Conditions for an energy difference from 2-RDM bounds: one C–H σ bond and two C–N σ bonds of dimethylamine with the three bonds at N each 16° out of plane

Dimethylamine (C₂H₇N, SMILES CNC, with its heavy atoms numbered from the left), with the three bonds at N each 16° out of plane. Bond lengths in Å: C1–N, N–C3 1.45; C1–H5 1.10. We keep 6 electrons in 6 localized RHF/6-31G orbitals, and freeze the other 20. Filled in the mean field: 1 = σ(C1–N), 2 = σ(N–C3), 3 = σ(C1–H5). Empty: 4 = σ*(C1–N), 5 = σ*(N–C3), 6 = σ*(C1–H5).

H = Σ h_pq E_pq + ½ Σ (pq|rs)(E_pq E_rs − δ_qr E_ps), where E_pq = a_p†a_q + b_p†b_q, and a and b annihilate up and down electrons. Our bounds are for this finite model, defined by these rounded integrals, with h_pq = h_qp, (pq|rs) = (qp|rs) = (rs|pq) and all others zero. Repulsion integrals under 10 were replaced by their mean field. All energies are in millihartree.
h11 = −3226, h22 = −2949, h33 = −2604, h44 = −2234, h55 = −1888, h66 = −1764, h12 = −210, h13 = −128, h14 = 118, h15 = −46, h16 = −40, h23 = −16, h24 = 84, h25 = −331, h26 = 11, h34 = −110, h36 = −231, h45 = 48, h46 = −84, h56 = −27
(11|11) = 736, (11|22) = 464, (11|33) = 393, (11|44) = 667, (11|55) = 447, (11|66) = 406, (22|22) = 736, (22|33) = 247, (22|44) = 447, (22|55) = 667, (22|66) = 252, (33|33) = 682, (33|44) = 420, (33|55) = 235, (33|66) = 628, (44|44) = 657, (44|55) = 433, (44|66) = 435, (55|55) = 657, (55|66) = 241, (66|66) = 625
(12|12) = 23, (13|13) = 14, (14|14) = 169, (15|15) = 21, (16|16) = 15, (24|24) = 21, (25|25) = 169, (34|34) = 23, (36|36) = 157, (45|45) = 21, (46|46) = 24
(11|12) = 26, (11|13) = 17, (11|14) = −56, (11|24) = −30, (11|25) = 121, (11|34) = 33, (11|36) = 92, (11|46) = 10, (22|12) = 26, (22|14) = −121, (22|15) = 30, (22|25) = 56, (22|26) = −11, (22|34) = 22, (22|36) = 29, (22|46) = 14, (33|13) = 15, (33|14) = 89, (33|16) = 25, (33|24) = −19, (33|25) = 25, (33|46) = 11, (44|12) = 16, (44|13) = 12, (44|14) = −28, (44|24) = −23, (44|25) = 121, (44|34) = 23, (44|36) = 105, (55|12) = 16, (55|14) = −121, (55|15) = 23, (55|25) = 28, (55|26) = −10, (55|34) = 20, (55|36) = 27, (55|46) = 12, (66|14) = 90, (66|16) = 18, (66|24) = −19, (66|25) = 31
(12|14) = −15, (12|15) = 18, (12|24) = −18, (12|25) = 15, (12|45) = −16, (13|16) = 12, (13|34) = 16, (13|36) = 11, (13|46) = 15, (14|25) = −59, (14|36) = 37, (14|45) = −11, (15|24) = −14, (15|45) = −18, (16|34) = 13, (16|46) = 17, (24|45) = 18, (25|36) = 11, (25|45) = 11, (34|46) = 19

Let Δ be the energy of the lowest doublet with 7 electrons less that of the lowest singlet with 6, which is the energy of attaching an electron within these orbitals. The difference of two lower bounds only estimates Δ. A rigorous window takes each lower bound against the other state's upper bound, so its width is the sum of the two gaps. Which conditions narrow it? The variational 2-RDM (two-electron reduced density matrix) lower bound, or bootstrap, is a semidefinite program. Its unknowns are the one- and two-body moments (expectation values), and it minimizes ⟨H⟩ under conditions that the true state meets. The moments that it finds, the minimizer, need not be those of any state. They can be taken real, and averaged over spin rotations. For an open shell, averaging over rotations makes the program smaller but the bound weaker. We start with the sum rules ⟨N⟩ = 6, ⟨E_pq N⟩ = 6⟨E_pq⟩ and ⟨S²⟩ = 0 for the singlet, or ⟨N⟩ = 7, ⟨E_pq N⟩ = 7⟨E_pq⟩ and ⟨S²⟩ = ¾ for the doublet, and with ⟨O†O⟩ ≥ 0 for every O that removes two electrons (the P condition), adds two (Q) or moves one (G). At each step we try further conditions, going on to larger ones, up to a limit, if none gains much. We shortlist them by their results, and from that list keep for both states the cheapest that narrows the window at least two thirds as much as the best. Where a cost differs between the states we give the larger.

For orbital 1, say, n1 = E11, m1 = 2 − n1, q1 = n1 − 1, S1 is its spin, and z1, s1 and d1 project on zero, single and double occupation. Numbers are computed in floating point unless they are called proved. Proved bounds are rounded outwards. Unproved energies and gains can be off by 1 in their last digit, as we round them so that they add up. Working uses the printed numbers, an expectation value given without working uses the unrounded moments, and a 0 may be a small number rounded.

The upper bounds come from trial states. Their main configurations are given as the number of electrons in each orbital, with their weights rounded down.
With 6 electrons, the lowest singlet eigenvector is at −11112.650, with 222000 97.3%, 220002 0.81%, 202020 0.71%, 022200 0.71%, 112110 0.18%, 121101 0.09%.
With 7 electrons, the lowest doublet eigenvector is at −10551.504, with 222100 49.2%, 222010 45.6%, 222001 0.93%, 122110 0.72%, 221101 0.72%, 212110 0.67%.
They put Δ at 561.146.

Step 1. P, Q and G leave gaps of 2.476 and 8.346. So the difference of the two lower bounds has an error of −5.870, and the window on Δ has width 10.822.

We look at the singlet. We show a few of the moments, rounded, in units of 10⁻⁴. We mostly pick ones that differ a lot from the trial state's, or that a test below depends on.
moment | meaning | trial state | minimizer
z3 | σ(C1–H5) empty | 84 | 91
m1m3 | holes in σ(C1–N) times holes in σ(C1–H5) | 13 | 66
m1n5 | holes in σ(C1–N) times electrons in σ*(N–C3) | 26 | 78
n4n5 | electrons in σ*(C1–N) times electrons in σ*(N–C3) | 22 | 82
S3·S4 | spin correlation of σ(C1–H5) and σ*(C1–N) | 2 | 4
E41² | a pair from σ(C1–N) to σ*(C1–N) | −1695 | −1773
E52² | a pair from σ(N–C3) to σ*(N–C3) | −1700 | −1744
Against the trial state, the minimizer changes the terms of H that move no electrons by +2.53. Among the others, it saves most on moving a pair from σ(C1–N) to σ*(C1–N) (−1.33), then a pair from σ(N–C3) to σ*(N–C3) (−0.76), then a pair from σ(C1–H5) to σ*(C1–H5) (−0.72).
With K = n4 + n5 + n6 electrons excited, ⟨K(K − 1)⟩/⟨K⟩ would be 1 for double excitations alone. It is 1.04 in the trial state and 1.53 in the minimizer, whose excitations come in larger bunches.

To find the numbered tests, we scan thousands of simple inequalities at the minimizer, and pick a few that it breaks, favouring short ones with a large estimated gain. For contrast, we sometimes add one that it meets.

(1) The spin of σ*(C1–N) can couple to σ(C1–H5) only while that holds one electron, and S3·S4 is −¾ in a singlet and ¼ in a triplet. So S3·S4 ≤ ¼ s3.
⟨¼ s3 − S3·S4⟩ = ¼(5) − 4 = −2.75, which is impossible. The trial state gives 0.6. Mixing in 2.75/3.35 ≈ 82% of the trial state would repair it, so alone it can close at most that much of the gap.

We look at the doublet.
moment | meaning | trial state | minimizer
n6 | electrons in σ*(C1–H5) | 335 | 662
q4 | excess electrons in σ*(C1–N) | −4669 | −4912
m3n6 | holes in σ(C1–H5) times electrons in σ*(C1–H5) | 376 | 464
q4q5 | excess electrons in σ*(C1–N) times excess electrons in σ*(N–C3) | 72 | 343
E41² | a pair from σ(C1–N) to σ*(C1–N) | −733 | −1011
Against the trial state, the minimizer changes the terms of H that move no electrons by +7.59. Among the others, it saves most on moving a pair from σ(C1–N) to σ*(C1–N) (−4.70), then a pair from σ(N–C3) to σ*(N–C3) (−3.24), then two electrons from σ(C1–N) and σ(N–C3) to σ*(C1–N) and σ*(N–C3) (−2.07).

(2) X = n6 − m3, the electrons in σ(C1–H5) and σ*(C1–H5) less 2, takes integer values, so X² ≥ X.
⟨X⟩ = ⟨n6 − m3⟩ = 662 − 275 = 387
⟨X²⟩ = ⟨m3 + n6 + 2 z3 + 2 d6 − 2 m3n6⟩ = 275 + 662 + 2(80) + 2(82) − 2(464) = 333
⟨½X(X − 1)⟩ = ½(333) − ½(387) = −27, which is impossible. The trial state gives 10. So alone it can close at most 27/37 ≈ 73% of the gap.

(3) An odd number of electrons in σ(C1–N) and σ*(C1–N) leaves a net spin. With Y = m1 + 2 m2 − q4 − 2 q5 − 2 and T = S1 + S4, Y + 2Tz is odd, so its square is at least 1, and averaging over rotations gives 3Y² + 4T² ≥ 3.
⟨Y²⟩ = ⟨9 − 3 m1 − 4 m2 + 4 q4 + 8 q5 + 2 z1 + 8 z2 − s4 − 4 s5 + 4 m1m2 − 2 m1q4 − 4 m1q5 − 4 m2q4 − 8 m2q5 + 4 q4q5⟩ = 90000 − 3(199) − 4(187) + 4(−4912) + 8(−5088) + 2(62) + 8(52) − 4972 − 4(4814) + 4(74) − 2(90) − 4(59) − 4(37) − 8(93) + 4(343) = 4975
⟨T²⟩ = ⟨¾ s1 + ¾ s4 + 2 S1·S4⟩ = ¾(76) + ¾(4972) + 2(−68) = 3650
⟨3Y² + 4T² − 3⟩ = 3(4975) + 4(3650) − 30000 = −475, which is impossible. The trial state gives 226. So alone it can close at most 475/701 ≈ 68% of the gap.

Erdahl's T1 condition is ⟨O†O + OO†⟩ ≥ 0 for any sum O of products of three annihilators. The three-body terms cancel. T2 is like T1, but for products of a creator followed by two annihilators. T2′ extends T2 by letting each of its two squares add its own single annihilators, on any of the same orbitals, to O. Braces limit O to some orbitals. Three sets in braces give the orbitals for each of O's three factors. Doublet or quartet limits O to that spin.
A condition's cost is its number of Lagrange multipliers: one for an equation or inequality, and r(r + 1)/2 for each spin block with r rows, which makes 2034 for P, Q and G. Its gain is the rise in the bound when we add it and solve again.
To search for good orbitals for a type of condition, we estimate the gains of many choices for one state, solve with up to three of the most promising, and list the best for that state. Other candidates may just take the orbitals of a numbered test. In all we solve with 29 conditions, and list 13.
condition | cost | singlet's gain | doublet's gain | error | width
(1) alone | 1 | 0.014 | 0.000 | −5.884 | 10.808
(2) alone | 1 | 0.000 | 0.228 | −5.642 | 10.594
(3) alone | 1 | 0.000 | 0.192 | −5.678 | 10.630
(2) for every choice of orbitals | 15 | 0.000 | 0.228 | −5.642 | 10.594
(1) for every choice of orbitals | 30 | 0.027 | 0.000 | −5.897 | 10.795
T2 on {1,4} | 39 | 0.003 | 0.060 | −5.813 | 10.759
quartet T2 on {1,3,4,6} | 300 | 1.062 | 0.727 | −6.205 | 9.033
T2 on {1,6}†{1,5}{2,3,4} | 378 | 0.051 | 0.371 | −5.550 | 10.400
T2 on {1,3,6} | 423 | 0.181 | 0.000 | −6.051 | 10.641
doublet T2 on {3,6}†{1,4}{2,3,4,5} | 465 | 0.320 | 0.122 | −6.068 | 10.380
T2′ on {3,4,6} | 606 | 0.278 | 0.518 | −5.630 | 10.026
T1 on {1,2,4,5,6} | 875 | 1.067 | 2.135 | −4.802 | 7.620
T2′ on {1,3}†{1,4}{2,4,5,6} | 1008 | 0.171 | 0.500 | −5.541 | 10.151
We keep T1 on {1,2,4,5,6}, and the gaps become 1.409 and 6.211.

Step 2. The doublet has the larger gap.
moment | meaning | trial state | minimizer
n6 | electrons in σ*(C1–H5) | 335 | 589
q4 | excess electrons in σ*(C1–N) | −4669 | −4866
m1q4 | holes in σ(C1–N) times excess electrons in σ*(C1–N) | 60 | 83
q4q5 | excess electrons in σ*(C1–N) times excess electrons in σ*(N–C3) | 72 | 266
E41² | a pair from σ(C1–N) to σ*(C1–N) | −733 | −974

The negative eigenvalues of the whole T1 matrix, over spin orbitals, add up to −452 in those units, with most weight on products of the orbitals 356 (18%), 346 (13%), 366 (8%) and 146 (7%). Those of T2 add up to −2106, led by 3†34 (5%), 1†14 (5%), 3†14 (4%) and 3†36 (4%).

(4) An odd number of electrons in σ(C1–N), σ(N–C3), σ*(C1–N) and σ*(N–C3) leaves a net spin. With Y = m1 + m2 − q4 − q5 − 1 and T = S1 + S2 + S4 + S5, Y + 2Tz is odd, so 3Y² + 4T² ≥ 3.
⟨Y²⟩ = ⟨3 − m1 − m2 + 2 q4 + 2 q5 + 2 z1 + 2 z2 − s4 − s5 + 2 m1m2 − 2 m1q4 − 2 m1q5 − 2 m2q4 − 2 m2q5 + 2 q4q5⟩ = 30000 − 192 − 172 + 2(−4866) + 2(−5089) + 2(54) + 2(48) − 4997 − 4790 + 2(26) − 2(83) − 2(17) − 2(27) − 2(79) + 2(266) = 315
⟨T²⟩ = ⟨¾ s1 + ¾ s2 + ¾ s4 + ¾ s5 + 2 S1·S2 + 2 S1·S4 + 2 S1·S5 + 2 S2·S4 + 2 S2·S5 + 2 S4·S5⟩ = ¾(83) + ¾(76) + ¾(4997) + ¾(4790) + 2(−10) + 2(−64) + 2(1) + 2(4) + 2(−52) + 2(−23) = 7171.5
⟨3Y² + 4T² − 3⟩ = 3(315) + 4(7171.5) − 30000 = −369, which is impossible. The trial state gives 85.

(5) The spin of σ(C1–N) can't pair fully with σ(N–C3) and σ*(C1–N) at once. They have spin j ≤ 1, and its product with a spin ½ is at least −(j + 1)/2. So S1·(S2 + S4) ≥ −s1.
⟨s1 + S1·S2 + S1·S4⟩ = 83 + (−10) + (−64) = 9, so it holds. The trial state gives 41.

We can ask that a few orbitals have a positive reduced density matrix, with only the electron numbers and spins that the other orbitals can complete. Its higher moments are new unknowns, shared with any other condition on those orbitals.
We solve with 13 conditions, and list 5.
condition | cost | singlet's gain | doublet's gain | error | width
quartet T2 on {1,3,4,6} | 300 | 0.889 | 0.684 | −5.007 | 6.047
T2 on {1,4,5} | 423 | 0.007 | 0.064 | −4.745 | 7.549
T2′ on {3,4,6} | 606 | 0.155 | 0.349 | −4.608 | 7.116
density matrix of {1,2,4,5} | 860 | 0.105 | 2.234 | −2.673 | 5.281
doublet T2 on {1,3,4,6}†{1,3}{3,4,6} | 990 | 0.793 | 0.314 | −5.281 | 6.513
We keep quartet T2 on {1,3,4,6}, and the gaps become 0.520 and 5.527.

Step 3. The doublet has the larger gap.
moment | meaning | trial state | minimizer
n6 | electrons in σ*(C1–H5) | 335 | 527
m1n6 | holes in σ(C1–N) times electrons in σ*(C1–H5) | 19 | 117
q4q5 | excess electrons in σ*(C1–N) times excess electrons in σ*(N–C3) | 72 | 189
E41² | a pair from σ(C1–N) to σ*(C1–N) | −733 | −943
E52² | a pair from σ(N–C3) to σ*(N–C3) | −820 | −952

We solve with 18 conditions, and list 7.
condition | cost | singlet's gain | doublet's gain | error | width
quartet T2 on {1,2,4,5} | 300 | 0.000 | 0.345 | −4.662 | 5.702
T2 on {3,4,6} | 423 | 0.009 | 0.070 | −4.946 | 5.968
T2′ on {3,4,6} | 606 | 0.023 | 0.173 | −4.857 | 5.851
T2 on {1,2,4}†{1,2,5}{2,4,5} | 1074 | 0.006 | 0.264 | −4.749 | 5.777
T2 on {1,2,4,5} | 2380 | 0.017 | 0.544 | −4.480 | 5.486
all of T1 | 2695 | 0.259 | 1.529 | −3.737 | 4.259
T2 on {1,3,4,5}†{1,3,4}{4,5,6} | 2874 | 0.029 | 0.330 | −4.706 | 5.688
We keep all of T1, and the gaps become 0.261 and 3.998.

Step 4. The doublet has the larger gap.
moment | meaning | trial state | minimizer
n6 | electrons in σ*(C1–H5) | 335 | 495
m1n6 | holes in σ(C1–N) times electrons in σ*(C1–H5) | 19 | 89
m2n6 | holes in σ(N–C3) times electrons in σ*(C1–H5) | 7 | 78
E41² | a pair from σ(C1–N) to σ*(C1–N) | −733 | −913
E52² | a pair from σ(N–C3) to σ*(N–C3) | −820 | −934

We solve with 13 conditions, and list 5.
condition | cost | singlet's gain | doublet's gain | error | width
doublet T2 on {3,6}†{3,5,6}{1,3,4,5} | 820 | 0.000 | 0.117 | −3.620 | 4.142
density matrix of {1,2,4,5} | 860 | 0.050 | 1.999 | −1.788 | 2.210
T2 on {1,2}†{1,2,3,5,6}{1,2,4,5,6} | 2811 | 0.000 | 0.178 | −3.559 | 4.081
T2′ on {1,2,4,5} | 2928 | 0.014 | 1.213 | −2.538 | 3.032
T2 on {1,2,3,5,6}†{1,3,4}{1,3,4,5,6} | 6600 | 0.010 | 0.445 | −3.302 | 3.804
We keep the density matrix of {1,2,4,5}, and the gaps become 0.211 and 1.999.

Step 5. The doublet has the larger gap.
moment | meaning | trial state | minimizer
n6 | electrons in σ*(C1–H5) | 335 | 423
m2m3 | holes in σ(N–C3) times holes in σ(C1–H5) | 5 | 51
m2n6 | holes in σ(N–C3) times electrons in σ*(C1–H5) | 7 | 57
m3n6 | holes in σ(C1–H5) times electrons in σ*(C1–H5) | 376 | 413
E61E43 | electrons from σ(C1–N) to σ*(C1–H5) and from σ(C1–H5) to σ*(C1–N) | 11 | −153

(6) This tests the amplitude for moving an electron from σ(N–C3) to σ*(C1–H5) with the T2′ operators u = E26a3, v = E23a6 and w = q4a3, writing (u,v) for ⟨u†v + vu†⟩.
(u,u) = ⟨m3 − ½ m2m3 + ½ m2n6 − ½ m3n6 − 2 S2·S6⟩ = 258 − ½(51) + ½(57) − ½(413) − 2(7) = 40.5
(v,v) = ⟨m3 − ½ m2m3 + ½ m2n6 − ½ m3n6 − 2 S2·S3⟩ = 258 − ½(51) + ½(57) − ½(413) − 2(7) = 40.5
(w,w) = ⟨1 − s4⟩ = 10000 − 5180 = 4820
(u,v) = ⟨−½ m3 + ¼ m2m3 − ¼ m2n6 + ¼ m3n6 + S2·S3 + S2·S6 − S3·S6⟩ = −½(258) + ¼(51) − ¼(57) + ¼(413) + 7 + 7 − (−61) ≈ 48
(u,w) = ⟨E62q4⟩ = −208
(v,w) = ⟨−½ E62q4⟩ = −½(−208) = 104
For O = 16u − 15v + w, (O,O) = 256(40.5) + 225(40.5) + 4820 − 480(48) + 32(−208) − 30(104) = −8515.5, which is impossible. The trial state gives 11143. So alone it can close at most 8515.5/19658.5 ≈ 43% of the gap.

We solve with 9 conditions, and list 5.
condition | cost | singlet's gain | doublet's gain | error | width
(6) alone | 1 | 0.000 | 0.047 | −1.741 | 2.163
T2 on {2,3,4,6} | 2380 | 0.000 | 0.121 | −1.667 | 2.089
doublet T2 on {1,2,4,5,6}†{1,3,6}{3,4,6} | 2485 | 0.005 | 0.295 | −1.498 | 1.910
T2 on {1,2,3,4}†{3,6}{1,3,4,5,6} | 2486 | 0.001 | 0.241 | −1.548 | 1.968
quartet T2 | 4095 | 0.013 | 0.283 | −1.518 | 1.914
We keep doublet T2 on {1,2,4,5,6}†{1,3,6}{3,4,6}, and the gaps become 0.206 and 1.704.

Step 6. The doublet has the larger gap.
moment | meaning | trial state | minimizer
n6 | electrons in σ*(C1–H5) | 335 | 413
m2n6 | holes in σ(N–C3) times electrons in σ*(C1–H5) | 7 | 42
q4q5 | excess electrons in σ*(C1–N) times excess electrons in σ*(N–C3) | 72 | 125
E65 | an electron from σ*(N–C3) to σ*(C1–H5) | 657 | 783
E61E43 | electrons from σ(C1–N) to σ*(C1–H5) and from σ(C1–H5) to σ*(C1–N) | 11 | −120

We solve with 7 conditions, and list 4.
condition | cost | singlet's gain | doublet's gain | error | width
T2 on {1,3,4,6} | 2380 | 0.006 | 0.001 | −1.503 | 1.903
quartet T2 | 4095 | 0.012 | 0.101 | −1.409 | 1.797
T2′ on {1,2,3,4,6}†{4,6}{1,3,4,5,6} | 4908 | 0.031 | 0.931 | −0.598 | 0.948
T2 on {1,3,4,5,6}†{1,3,6}{3,4,5,6} | 6085 | 0.011 | 0.078 | −1.431 | 1.821
We keep T2′ on {1,2,3,4,6}†{4,6}{1,3,4,5,6}, and the gaps become 0.175 and 0.773.

For comparison, P, Q and G would leave 0.263 and 4.054 with all of T1 at a cost of 2695, or 0.029 and 0.575 with all of T2′ at a cost of 30201.

For the member of the multiplet with Sz = S, which S₊ annihilates, instead of the average over rotations, P, Q and G alone would cost 5772 and leave an energy gap of 2.651 for the doublet.

For the conditions that we kept, the Lagrange multipliers write H as a constant plus terms with nonnegative expectation values (a sum-of-squares certificate, too long to print). Rounding them and the trial states, checking in exact arithmetic and rounding the result outwards proves −11112.826 ≤ E(singlet) ≤ −11112.649 and −10552.278 ≤ E(doublet) ≤ −10551.504.
So 560.371 ≤ Δ ≤ 561.322.